A one-particle bond with moving nuclei: masses 6, 3 and 1 and charges 1/2, 1/2 and −1

In the 3D continuum (ħ = 1), three particles with masses 6, 3 and 1 and charges 1/2, 1/2 and −1 have
H = p₁²/12 + p₂²/6 + p₃²/2 + 1/(4r₁₂) − 1/(2r₁₃) − 1/(2r₂₃).
E is the bottom of the spectrum at zero total momentum.

Final and intermediate bounds are rounded outwards (lower ones down, upper ones up) unless uncertified, with their coefficients and those of P rounded in the safe direction. Gaps come from the printed bounds.

1. Trial states. Any state's mean energy bounds E from above. With R = r₁₂, take ψ² = Rⁿ exp(−r₁₃ − r₂₃ − (b − 1)R). Integrating out particle 3 leaves R the weight (3 + 3R + R²)Rⁿ⁺²e^(−bR), and a factor 1/r₁₃ replaces the bracket by 3 + 3R. Below, the integrals are in units of n!/bⁿ⁺¹. By parts, ψ = e^(−F) has ⟨pᵢ²⟩ = ⟨∇ᵢ²F⟩/2. With ⟨1/r₂₃⟩ = ⟨1/r₁₃⟩, that gives ⟨p₃²⟩ = ⟨1/r₁₃⟩ and ⟨p₁²⟩ = ⟨p₂²⟩ = ⟨2/r₁₃ + 2(b − 1)/R − n/R²⟩/4. The kinetic energy is T = (5/8)⟨1/r₁₃⟩ + (2(b − 1)⟨1/R⟩ − n⟨1/R²⟩)/16, and the net attraction is V = ⟨1/r₁₃⟩ − (1/4)⟨1/R⟩. The best dilation gives −V²/(4T). A scan up to n = 24 suggests the last of these:
n = 0, b = 1.35: the norm is 6/1.35² + 18/1.35³ + 24/1.35⁴ ≈ 17.83378, and ⟨1/r₁₃⟩ ≈ (6/1.35² + 18/1.35³)/17.83378 ≈ 0.594834 and ⟨1/R⟩ ≈ (3/1.35 + 6/1.35² + 6/1.35³)/17.83378 ≈ 0.445955.
So T ≤ 0.39129, V ≥ 0.48334 and E ≤ −0.48334²/(4·0.39129) ≤ −0.14926.
n = 1, b = 1.8: the norm is 18/1.8² + 72/1.8³ + 120/1.8⁴ ≈ 29.3324, and ⟨1/r₁₃⟩ ≈ (18/1.8² + 72/1.8³)/29.3324 ≈ 0.61029, ⟨1/R⟩ ≈ (6/1.8 + 18/1.8² + 24/1.8³)/29.3324 ≈ 0.44334 and ⟨1/R²⟩ ≈ (3 + 6/1.8 + 6/1.8²)/29.3324 ≈ 0.27905.
So T ≤ 0.40833, V ≥ 0.49945 and E ≤ −0.49945²/(4·0.40833) ≤ −0.15272.

2. Fixed nuclei, from below. Dropping p₁² and p₂² can only lower E (Brattsev and Epstein). With r₁ and r₂ for r₁₃ and r₂₃, in units of length 2, E is at least 1/4 times the least value of ε + 0.5/R, where ε is the lowest level of h = −∇²/2 − 1/r₁ − 1/r₂ with centres R apart. Put ξ = (r₁ + r₂)/R, η = (r₂ − r₁)/R, x = η² and ψ = (ξ + c)^σ·e^(−pξ)P(x), with σ = 2R/(2p) − 1. Then hψ/ψ + 2p²/R² = (GP/P − f)/(2r₁r₂), where y = 1/(ξ + c),
f = σ[2pc + σ + 1 − 2(p(c² − 1) + cσ)y + (σ − 1)(c² − 1)y²] and GP = (1 − x)(p²P − 2P′ − 4xP″) + 4xP′.
By Barta's inequality, P > 0 and GP ≥ P·max f prove that h is at least −2p²/R². P comes from the power series, and a polynomial is nonnegative on [0, 1] if its coefficients' running sums are.
R = 0.79, p = 0.7: σ = 1.58/1.4 − 1 ≈ 0.12857, and c = 0.93 gives f ≤ 0.3126 − 0.0064y + 0.0152y² ≤ 0.3134 for 0 < y ≤ 1/1.93. P = 1 + 0.088x has GP − 0.3134P = 0.0006 + 0.0535408x − 0.04312x² ≥ 0. So R²ε ≥ −0.98.
R = 1.5, p = 1.19: σ = 3/2.38 − 1 ≈ 0.26050, and c = 0.9 gives f ≤ 0.887 − 0.004y + 0.037y² ≤ 0.896 for 0 < y ≤ 1/1.9. P = 1 + 0.26x + 0.02x² has GP − 0.896P = 0.0001 + 0.039126x + 0.042216x² − 0.028322x³ ≥ 0. So R²ε ≥ −2.8322.
R = 2.3, p = 1.66: σ = 4.6/3.32 − 1 ≈ 0.38554, and c = 0.9 gives f ≤ 1.687 − 0.024y + 0.046y² ≤ 1.688 for 0 < y ≤ 1/1.9. P = 1 + 0.53x + 0.08x² has GP − 1.688P = 0.0076 + 0.030228x + 0.22494x² − 0.220448x³ ≥ 0. So R²ε ≥ −5.5112.

3. Between those distances. R²ε is concave, since in units of R the operator R²h is linear in R. So it lies above its chords, and for U = ε + 0.5/R:
R ≤ 0.50: the united atom gives R²ε ≥ −2R², and U ≥ −1.
0.50 to 0.79: R²ε ≥ 0.328 − 1.656R, so U ≥ 0.328/R² − 1.156/R ≥ −1.019, with the minimum at R ≈ 0.567.
0.79 to 1.5: R²ε ≥ 1.081 − 2.609R, so U ≥ 1.081/R² − 2.109/R ≥ −1.029, with the minimum at R ≈ 1.03.
1.5 to 2.3: R²ε ≥ 2.191 − 3.349R, so U ≥ 2.191/R² − 2.849/R ≥ −0.927, with the minimum at R ≈ 1.54.
R ≥ 2.3: ε rises with R (Lieb and Simon), so U ≥ −5.5112/2.3² ≥ −1.042.
So E ≥ −(1/4)·1.042 = −0.2605.

Result: −0.2605 ≤ E ≤ −0.15272. The gap is 70.6% of the trial state's total binding, 0.15272. The continuum starts with the atom of particles 1 and 3, at −(6/7)·(1/2)²/2 = −3/28. So the system is bound by at least 0.04557, against 0.04211 from n = 0. The exact fixed-nucleus curve, which guided each R and p, would give −0.238 as the lower bound (uncertified).

Second case. Three particles with masses 6, 3 and 1 and charges 2/3, 2/3 and −1 have
H = p₁²/12 + p₂²/6 + p₃²/2 + 4/(9r₁₂) − 2/(3r₁₃) − 2/(3r₂₃).

1. Trial states. The kinetic energy is T = (5/8)⟨1/r₁₃⟩ + (2(b − 1)⟨1/R⟩ − n⟨1/R²⟩)/16, and the net attraction is V = (4/3)⟨1/r₁₃⟩ − (4/9)⟨1/R⟩. The best dilation gives −V²/(4T). A scan up to n = 24 suggests the last of these:
n = 0, b = 1.2: the norm is 6/1.2² + 18/1.2³ + 24/1.2⁴ ≈ 26.15741, and ⟨1/r₁₃⟩ ≈ (6/1.2² + 18/1.2³)/26.15741 ≈ 0.557522 and ⟨1/R⟩ ≈ (3/1.2 + 6/1.2² + 6/1.2³)/26.15741 ≈ 0.387611.
So T ≤ 0.35815, V ≥ 0.57109 and E ≤ −0.57109²/(4·0.35815) ≤ −0.22765.
n = 2, b = 2: the norm is 36/2² + 180/2³ + 360/2⁴ = 54, and ⟨1/r₁₃⟩ ≈ (36/2² + 180/2³)/54 ≈ 0.58333, ⟨1/R⟩ ≈ (9/2 + 36/2² + 60/2³)/54 ≈ 0.38889 and ⟨1/R²⟩ ≈ (3 + 9/2 + 12/2²)/54 ≈ 0.19444.
So T ≤ 0.38889, V ≥ 0.60493 and E ≤ −0.60493²/(4·0.38889) ≤ −0.23524.

2. Fixed nuclei, from below. With r₁ and r₂ for r₁₃ and r₂₃, in units of length 3/2, and since 2/3 > 0.666, E is at least 4/9 times the least value of ε + 0.666/R, where ε is the lowest level of h = −∇²/2 − 1/r₁ − 1/r₂ with centres R apart.
R = 0.95, p = 0.82: σ = 1.9/1.64 − 1 ≈ 0.15854, and c = 0.93 gives f ≤ 0.4255 − 0.0116y + 0.0181y² ≤ 0.4255 for 0 < y ≤ 1/1.93. P = 1 + 0.12x has GP − 0.4255P = 0.0069 + 0.077228x − 0.080688x² ≥ 0. So R²ε ≥ −1.3448.
R = 1.7, p = 1.31: σ = 3.4/2.62 − 1 ≈ 0.29771, and c = 0.9 gives f ≤ 1.089 − 0.011y + 0.040y² ≤ 1.095 for 0 < y ≤ 1/1.9. P = 1 + 0.3105x + 0.0283x² has GP − 1.095P = 0.0001 + 0.00015155x + 0.05072808x² − 0.04856563x³ ≥ 0. So R²ε ≥ −3.4322.
R = 3.4, p = 2.25: σ = 6.8/4.5 − 1 ≈ 0.51111, and c = 0.9 gives f ≤ 2.843 − 0.033y + 0.048y² ≤ 2.843 for 0 < y ≤ 1/1.9. P = 1 + 1.1x + 0.33x² has GP − 2.843P = 0.0195 + 0.01895x + 1.763685x² − 1.670625x³ ≥ 0. So R²ε ≥ −10.125.

3. Between those distances. R²ε is concave, since in units of R the operator R²h is linear in R. So it lies above its chords, and for U = ε + 0.666/R:
R ≤ 0.58: the united atom gives R²ε ≥ −2R², and U ≥ −0.852.
0.58 to 0.95: R²ε ≥ 0.381 − 1.817R, so U ≥ 0.381/R² − 1.151/R ≥ −0.870, with the minimum at R ≈ 0.662.
0.95 to 1.7: R²ε ≥ 1.3 − 2.784R, so U ≥ 1.3/R² − 2.118/R ≥ −0.863, with the minimum at R ≈ 1.23.
1.7 to 3.4: R²ε ≥ 3.260 − 3.937R, so U ≥ 3.260/R² − 3.271/R ≥ −0.821, with the minimum at R ≈ 1.99.
R ≥ 3.4: ε rises with R (Lieb and Simon), so U ≥ −10.125/3.4² ≥ −0.876.
So E ≥ −(4/9)·0.876 = −146/375 ≥ −0.38934.

Result: −0.38934 ≤ E ≤ −0.23524. The gap is 65.5% of the trial state's total binding, 0.23524. The continuum starts with the atom of particles 1 and 3, at −(6/7)·(2/3)²/2 = −4/21. So the system is bound by at least 0.04476, against 0.03717 from n = 0. The exact fixed-nucleus curve would give −0.360 as the lower bound (uncertified).